Two qubits with XY exchange, and two modes with rotating-wave and bond coupling

With Pauli matrices X, Y, Z and untruncated oscillators a and b, in units of a's quantum,
H = 0.25(Z₁ + Z₂) + 0.5(X₁X₂ + Y₁Y₂) + a†a + b†b + [(0.5(X₁ − X₂) − 0.5i(Y₁ − Y₂))a† + h.c.] + 0.15(X₁X₂ + Y₁Y₂)(b + b†).
Bound the ground energy E from below, by sums of squares and by constraints on the ground state's moments.

Bounds are rounded outwards (lower ones down, upper ones up). Gaps and percentages come from the printed numbers, unless stated otherwise.

H is real and commutes with Z₁Z₂(−1)^(a†a) and the relabelling (2 → 1, 1 → 2, a → −a). A Ritz state with up to 6 quanta gives E ≤ −2.00228729, which is S ≈ 1.00 below the uncoupled level at −1.000. Dropping the squares A†A with A = 0.5(X₁ − X₂) − 0.5i(Y₁ − Y₂) + a and A†A with A = 0.15(X₁X₂ + Y₁Y₂) + b leaves −1.045 − 0.25(Z₁ + Z₂) + X₁X₂ + Y₁Y₂ + 0.045Z₁Z₂, so E ≥ −3.0900, a gap of 1.1 S.

Any other squares A†A may be dropped too, if what remains acts on the qubits alone. Letting A combine a, a†, b, b† and qubit operators of the same symmetry gives −2.2170, closing 80% of that gap. Further terms in A, the best pair first, with the runners-up in brackets:
Z₁Z₂a and Z₁Z₂a†: −2.0235, 98% closed (in their place, the pair with X₁X₂a would reach about −2.1168 and that with Y₁Y₂a −2.1168).
(Z₁a + Z₂a) and (Z₁a† + Z₂a†): −2.0201, 98% closed (in their place, the pair with (X₁b − X₂b) would reach about −2.0235 and that with (i(Y₁b − Y₂b)) −2.0235).

Pruned and rounded, such a certificate is H = R + Σ Qᵢⱼvᵢ†vⱼ, with Q positive semidefinite and given by its lower triangle:
v = (X₁ − X₂, i(Y₁ − Y₂), X₁Z₂ − Z₁X₂, i(Y₁Z₂ − Z₁Y₂), a, a†, Z₁Z₂a, Z₁Z₂a†),
Q = [0.151; −0.054, 0.151; 0.008, −0.104, 0.151; −0.104, 0.008, −0.054, 0.151; 0.2, −0.2, 0.05, −0.05, 0.447; 0.05, 0.05, −0.05, −0.05, 0, 0.053; −0.05, 0.05, −0.2, 0.2, 0.052, 0, 0.447; −0.05, −0.05, 0.05, 0.05, 0, −0.052, 0, 0.053].
v = (X₁X₂, Y₁Y₂, b),
Q = [0.024; 0.023, 0.024; 0.15, 0.15, 1].
Expanding reproduces H's terms with oscillators, here up to adjoints and relabelling:
X₁a: 0.2 + 0.05 + 0.2 + 0.05 = 0.5
iY₁a: 0.2 + 0.05 + 0.2 + 0.05 = 0.5
X₁X₂b: 0.15
Y₁Y₂b: 0.15
a†a: 0.447 + 0.053 + 0.447 + 0.053 = 1
b†b: 1
X₁Z₂a: 0.05 − 0.05 + 0.05 − 0.05 = 0
iY₁Z₂a: 0.05 − 0.05 + 0.05 − 0.05 = 0
Z₁Z₂a†a: 2·0.052 − 2·0.052 = 0
What remains is R = −1.362 + 0.002(Z₁ + Z₂) + 0.688(X₁X₂ + Y₁Y₂) − 0.682Z₁Z₂, whose lowest eigenvalue gives E ≥ −2.056. This short version closes 95% of the first gap.

Allowing every A that is linear in the oscillators is the same as minimizing ⟨H⟩ over moments of degree 2 with all ⟨A†A⟩ ≥ 0, and gives −2.0022931. An eigenstate also has ⟨[H, O]⟩ = 0, which that optimum violates. For example, with shares from unrounded bounds:
[H, Z₁Z₂b] = 0.15(X₁X₂ + Y₁Y₂) − Z₁Z₂b − X₁Z₂ab + X₁Z₂a†b + Z₁X₂ab − Z₁X₂a†b − i(Y₁Z₂ab + Y₁Z₂a†b − Z₁Y₂ab − Z₁Y₂a†b) has the mean 4.9e-4. Imposed alone, it closes under 1% of what is left.
[H, Y₁Y₂b] = −0.15 + 0.15Z₁Z₂ − 0.5i(X₁Y₂b + Y₁X₂b) − Y₁Y₂b − i(Y₁Z₂ab + Y₁Z₂a†b − Z₁Y₂ab − Z₁Y₂a†b) has the mean 2.5e-4. Imposed alone, it closes under 1% of what is left.
[H, X₁X₂b] = −0.15 + 0.15Z₁Z₂ − X₁X₂b + 0.5i(X₁Y₂b + Y₁X₂b) − X₁Z₂ab + X₁Z₂a†b + Z₁X₂ab − Z₁X₂a†b has the mean 2.5e-4. Imposed alone, it closes under 1% of what is left.
A ground state has ⟨O†[H, O]⟩ ≥ 0 as well, since O cannot lower its energy. The cases that limit the fourth moments are
O = a²: ⟨X₁a†²a − X₂a†²a − i(Y₁a†²a − Y₂a†²a) + 2a†²a²⟩ ≤ 0.
O = ab: ⟨0.5(X₁a†b†b − X₂a†b†b) − 0.5i(Y₁a†b†b − Y₂a†b†b) + 0.15(X₁X₂a†b†a + Y₁Y₂a†b†a) + 2a†b†ab⟩ ≤ 0.
O = b²: ⟨0.3(X₁X₂b†²b + Y₁Y₂b†²b) + 2b†²b²⟩ ≤ 0.

In the table O runs over the products whose commutator fits the degree, and ⟨Oᵢ†[H, Oⱼ]⟩ is a positive matrix. A row keeps the bound from a subset of its constraints if that came out higher.
constraints | moments | lower bound | gap/S | time
degree 2: squares | 44 | −2.0022931 | 5.8e-6 | 20 ms
and [H, O] | 44 | −2.0022930 | 5.7e-6 | 20 ms
and O†[H, O] | 44 | −2.0022917 | 4.4e-6 | 50 ms
degree 4: squares alone | 189 | −2.0022930 | 5.7e-6 | 0.1 s
and O†[H, O] for O = a², ab, b² | 189 | −2.00228731 | 2.0e-8 | 0.2 s
and [H, O] | 189 | −2.00228731* | 2.0e-8 | 0.2 s
and O†[H, O] | 189 | −2.00228731* | 2.0e-8 | 0.5 s
*Proved, but the solver was too inaccurate to tell whether these constraints give more.
Squares of degree 4 alone gain nothing beyond numerical accuracy, as their quartic terms cannot cancel. The solver's residuals are bounded with the ground state's ‖aᵏψ‖ ≤ 2ᵏ and ‖bᵏψ‖ ≤ 0.3ᵏ, which follow from taking those powers for O. Maximizing ⟨H⟩ under the last row's constraints gives E ≤ −2.002245 with no trial state.

With ⟨H⟩ held below the Ritz bound, the sixth row encloses these moments of the equal mixture of ground states:
moment | first row's optimum (uncertified) | proved
⟨Z₁⟩ | −0.005 | [−0.0048, −0.0047]
⟨X₁X₂⟩ | −0.612 | [−0.6121, −0.6120]
⟨Y₁Y₂⟩ | −0.612 | [−0.6121, −0.6120]
⟨X₁a⟩ | −0.588 | [−0.5881, −0.5880]
⟨iY₁a⟩ | −0.588 | [−0.5881, −0.5880]
⟨X₁X₂b⟩ | −0.125 | [−0.1247, −0.1246]
⟨Y₁Y₂b⟩ | −0.125 | [−0.1247, −0.1246]
⟨a²⟩ | within 1e-4 of 0 | [−0.0001, 0.0001]
⟨a†a⟩ | 1.005 | [1.0047, 1.0048]